A particle in a convex heptagon

The vertices are A(0, 0), B(4, 1), C(6, 3), D(8, 7), E(5, 7), F(2, 6) and G(0, 1). Bound the lowest eigenvalue λ of the continuum −∇² with hard walls.

Bounds are rounded outwards (lower ones down, upper ones up), and mean energies are rounded up. Gaps and errors come from the printed bounds.

Each side has a linear function d that vanishes on it, and a point's distance from it is d/|∇d|.

side | function | length | value at (4, 4) | length/distance
AB | d₁ = 4y − x | √17 | 12 | 17/12
BC | d₂ = y + 3 − x | 2√2 | 3 | 4/3
CD | d₃ = y + 9 − 2x | 2√5 | 5 | 2
DE | d₄ = 7 − y | 3 | 3 | 1
EF | d₅ = x + 16 − 3y | √10 | 8 | 5/4
FG | d₆ = 5x + 2 − 2y | √29 | 14 | 29/14
GA | d₇ = x | 1 | 4 | 1/4

The area is S = 31.5, the perimeter P = 23.971, and the last column adds up to Q = 9.3214. As 13d₂ + 3d₅ + 2d₆ = 91, the inradius is R ≤ 91/(13√2 + 3√10 + 2√29) ≤ 2.355. With j = 2.4048255… the first zero of J₀, the classical inequalities for convex regions give:

name | inequality | bound
Hersch | λ ≥ (π/2R)² | 0.4448
Makai | λ ≥ (πP/4S)² | 0.3572
Faber–Krahn | λ ≥ πj²/S | 0.5767
Pólya–Szegő | λ ≤ j²Q/2S | 0.8557
Pólya | λ ≤ (πP/2S)² | 1.429

Next, |∇ψ|² = (∂yψ)² + (∂xψ)². The longest chords in these directions are (17/3)×(0, 1) (between B and (4, 20/3)) and (11/2)×(1, 0) (between F and (15/2, 6)). On a chord t×v, the squared derivative along v costs at least π²/t², so λ ≥ π²(9/289 + 4/121) ≥ 0.6336.

Barta's bound is the infimum of −∇²φ/φ for a positive φ. With φ = d₁^0.7 d₂^0.2 d₃^0.8 d₄^0.7 d₅^0.3 d₆^0.8 d₇^0.2 that ratio is

3.57/d₁² + 0.32/d₂² + 0.8/d₃² + 0.21/d₄² + 2.1/d₅² + 4.64/d₆² + 0.16/d₇² − 1.4/(d₁d₂) − 6.72/(d₁d₃) + 3.92/(d₁d₄) + 5.46/(d₁d₅) + 14.56/(d₁d₆) + 0.28/(d₁d₇) − 0.96/(d₂d₃) + 0.28/(d₂d₄) + 0.48/(d₂d₅) + 2.24/(d₂d₆) + 0.08/(d₂d₇) + 1.12/(d₃d₄) + 2.4/(d₃d₅) + 15.36/(d₃d₆) + 0.64/(d₃d₇) − 1.26/(d₄d₅) − 2.24/(d₄d₆) − 5.28/(d₅d₆) − 0.12/(d₅d₇) − 1.6/(d₆d₇).

Exact Bernstein coefficients on 33 triangles show it to be at least 0.529. At (3.6, 4.4), where d = (14, 3.8, 6.2, 2.6, 6.4, 11.2, 3.6), it is 0.5306. This bound is below Faber–Krahn's.

Crouzeix–Raviart elements prove λ₂ ≥ 1.35, so Temple's bound is mean − variance/(1.35 − mean). The trial states are d₁d₂d₃d₄d₅d₆d₇ times a polynomial. The mean energy and variance below belong to the polynomial that is best for Temple, and Rayleigh's upper bound has its own.

degree | terms | mean | variance | Temple | Rayleigh | gap/Rayleigh | time
0 | 1 | 0.8195 | 0.636 | no bound | 0.8195 | – | 5 ms
1 | 3 | 0.8354 | 0.562 | no bound | 0.8177 | – | 7 ms
2 | 6 | 0.7869 | 0.4051 | 0.0674 | 0.7498 | 91% | 8 ms
4 | 15 | 0.8047 | 0.28696 | 0.2784 | 0.7350 | 62% | 10 ms
6 | 28 | 0.8053 | 0.221 | 0.3995 | 0.7308 | 45% | 20 ms
8 | 45 | 0.8049 | 0.18382 | 0.4676 | 0.7293 | 36% | 40 ms

Lehmann–Goerisch with 981 quintic finite-element functions gives 0.7275501 ≤ λ ≤ 0.7275516. Measured from the latter, Temple's error at degree 8 is about 150 times Rayleigh's. At E, with 161.6°, ψ grows as r^1.11, but these polynomials as r².